Bounds on ground-state correlations in the extended Hubbard model of poly(azomethine)

An infinite chain of CHN units is modelled by one π orbital on each of the sites A (carbon); B (imine nitrogen). Each cell's bonds, with the far end's cell offset in brackets, are of two types:
  α: A–B, with t = 2.6
  β: B–A(1), with t = 2.2
Each site has two bonds.

  H = Σ_bonds [−t T_ij + V q_i q_j] + Σ_sites [(U/2) q_i² + ε q_i],

with T_ij = Σ_σ (c†_iσ c_jσ + h.c.) and q_i = n_i − 1. Here V = 3 and U = 8; ε = 0 on A; ε = −1.2 on B. Energies are in eV. There is n = 1 electron per site, and e is the ground-state energy per site. What can be proved about ⟨q(B0)⟩ and ⟨q(A0)²⟩ and about other local means, in any ground state averaged over the translations and point symmetries of H? Sites are named by position, so B1 is site B of cell 1.

Bounds and proved ranges are rounded outwards (lower ends down, upper ends up). Percentages and ratios come from the printed numbers.

Averaging also over spin rotations changes none of the means bounded here. The state's expectation values (moments) have the given density, and obey four more kinds of constraint. Minimizing and maximizing a mean over all symmetric moments that do so is a semidefinite program, whose dual certifies the range.

Positivity: ⟨O†O⟩ ≥ 0 for every O on one bond, and for all linear combinations of the following. Operators are taken from windows: those of radius 0 to 4, counted in bonds, around the site B0 hold 1, 3, 5, 7 and 9 sites. The largest supplies c_i; b_i. That of radius 1 supplies S_i; {n_i, n_i²}; c_i c_i; c†_i c_j; c_i c_j; ñ_i c_j; S_i c_j; c†_i c_j c_j; S_i S_j; c†_i c_j c_k; S_i c_l; ñ_i c_l; S_i b_j; ñ_i ñ_j c_k. Here a pair i, j is a bond; a triple i, j, k is any three connected sites; l is two bonds from i; ñ_i = n_i − 1; b_iσ = (2n_i,−σ − 1)c_iσ; S is the spin. Adjoints and all spin components are included. Positivity is also imposed for all O on the sites A0 B0 A1 and B0 A1 B1. These involve 532 moments and give e ≥ −2.161.

Energy: a ground state lies below every trial state. Uncorrelated sites, filled at random so as to minimize just the on-site terms, have energy 0. A Hartree–Fock state with no appreciable local spins and about equal densities on equivalent sites gives e ≤ −1.858. Matrix-product states of bond dimension 16 and 40 give e ≤ −2.050 and −2.052. So the moments' energy is held below −2.052.

Stationarity: ⟨[H, O]⟩ = 0 for every number-conserving O. A search among O of low degree gave 18 independent equations with no new moments, raising the bound to −2.160. Examples follow. We write X_ij = Σ_σ (c†_iσ c_jσ + h.c.)(n_i,−σ − ½).
O = Σ_σ c†_iσ c_jσ − h.c., with i = B1, j = A1, gives after merging equivalent terms
  −5.2⟨q(A1)⟩ + 5.2⟨q(B1)⟩ − 1.2⟨T(A1,B1)⟩ − 5⟨X(A1,B1)⟩ + 5⟨X(B1,A1)⟩ − 2.2⟨T(A1,A2)⟩ + 2.2⟨T(B0,B1)⟩ + 3⟨q(A2) T(A1,B1)⟩ − 3⟨q(B0) T(A1,B1)⟩ = 0.
From the best trial state's unrounded means these terms are about 0.9655, 0.9655, −1.8898, 1.0814, 1.0814, −0.2016, −0.2016, −0.9004 and −0.9004, which cancel to four decimals. Without stationarity, the moments found at the lowest and highest ⟨q(B0)⟩ make it −2.44 and 2.26.
O = Σ_σ c†_iσ c_jσ − h.c., with i = A1, j = B0, gives after merging equivalent terms
  4.4⟨q(A0)⟩ − 4.4⟨q(B0)⟩ + 2.6⟨T(A0,A1)⟩ + 1.2⟨T(B0,A1)⟩ − 5⟨X(B0,A1)⟩ + 5⟨X(A1,B0)⟩ − 2.6⟨T(B0,B1)⟩ − 3⟨q(A0) T(B0,A1)⟩ + 3⟨q(B1) T(B0,A1)⟩ = 0.
From the best trial state's unrounded means these terms are about −0.817, −0.817, 0.238, 0.866, −0.351, −0.351, 0.238, 0.497 and 0.497, which cancel to three decimals. Without stationarity, the moments found at the lowest and highest ⟨q(B0)⟩ make it 1.63 and −1.58.

Stability: the state is a ground state of H − μN for some chemical potential μ, so ⟨O†[H − μN, O]⟩ ≥ 0. This is imposed for linear combinations of one-site operators from the window of radius 1. Since μ is unknown, they have to conserve N. For Hermitian O it is the sum rule ⟨[O, [H, O]]⟩ ≥ 0:
  O = q(B0) gives 2.6⟨T(A0,B0)⟩ + 2.2⟨T(B0,A1)⟩ ≥ 0.

The table has the proved ranges as constraints are added, and then as some are weakened again.
constraints | ⟨q(B0)⟩ | ⟨q(A0)²⟩ | seconds
single bonds and energy | −0.735 to 0.866 | 0.050 to 0.908 | 0.2
positivity and energy | −0.076 to 0.433 | 0.240 to 0.560 | 4
+ stationarity | 0.025 to 0.315 | 0.301 to 0.509 | 4
+ stability | 0.025 to 0.315 | 0.301 to 0.509 | 4
all four, with the mean-field ceiling −1.858 | −0.087 to 0.418 | 0.252 to 0.587 | 4
no energy ceiling | −0.546 to 0.587 | 0.000 to 1.000 | 3
no energy ceiling and no stability | −0.556 to 0.587 | 0.000 to 1.000 | 3
For ⟨q(B0)⟩, stationarity narrows the range by 43%. With no ceiling it is 3.9 times as wide. For ⟨q(A0)²⟩, stationarity narrows the range by 35%. With no ceiling it is 4.8 times as wide.

With all constraints, and P_ij = c†_i↑ c†_i↓ c_j↓ c_j↑ + h.c., the proved ranges are these, beside uncertified values.
mean | bonds apart | proved range | best trial state | mean field
⟨q(B0)⟩ | 0 | 0.025 to 0.315 | 0.186 | 0.355
⟨q(A0)⟩ | 0 | −0.315 to −0.025 | −0.186 | −0.355
⟨q(A0)²⟩ | 0 | 0.301 to 0.509 | 0.384 | 0.563
⟨q(B0)²⟩ | 0 | 0.301 to 0.505 | 0.384 | 0.563
⟨T(B0,A1)⟩ | 1 | 0.541 to 1.346 | 0.722 | 0.886
⟨T(A0,B0)⟩ | 1 | 1.002 to 1.690 | 1.575 | 1.514
⟨T(A0,A1)⟩ | 2 | −0.181 to 0.317 | 0.092 | 0.234
⟨S(A0)·S(B0)⟩ | 1 | −0.428 to −0.150 | −0.368 | −0.215
⟨S(B0)·S(A1)⟩ | 1 | −0.337 to −0.013 | −0.086 | −0.074
⟨S(A0)·S(A1)⟩ | 2 | −0.094 to 0.123 | 0.032 | −0.005
⟨q(B0) q(A1)⟩ | 1 | −0.334 to −0.075 | −0.134 | −0.224
⟨q(A0) q(B0)⟩ | 1 | −0.395 to −0.155 | −0.290 | −0.413
⟨q(A0) q(A1)⟩ | 2 | −0.050 to 0.239 | 0.065 | 0.119
⟨P(B0,A1)⟩ | 1 | −0.008 to 0.187 | 0.056 | 0.098
⟨P(A0,B0)⟩ | 1 | 0.080 to 0.258 | 0.216 | 0.287
⟨P(A0,A1)⟩ | 2 | −0.108 to 0.079 | −0.006 | 0.007

The sign of the spin correlation is antiferromagnetic for ⟨S(A0)·S(B0)⟩ and ⟨S(B0)·S(A1)⟩, and left open for ⟨S(A0)·S(A1)⟩. The ranges prove, for instance, ⟨q(B0)⟩ > ⟨q(A0)⟩. They exclude the mean-field value of ⟨q(B0)⟩, ⟨q(A0)⟩, ⟨q(A0)²⟩, ⟨q(B0)²⟩, ⟨q(A0) q(B0)⟩ and ⟨P(A0,B0)⟩. The energy itself is known to 5.3% of the 2.052 gained over the uncorrelated sites: −2.160 ≤ e ≤ −2.052 eV.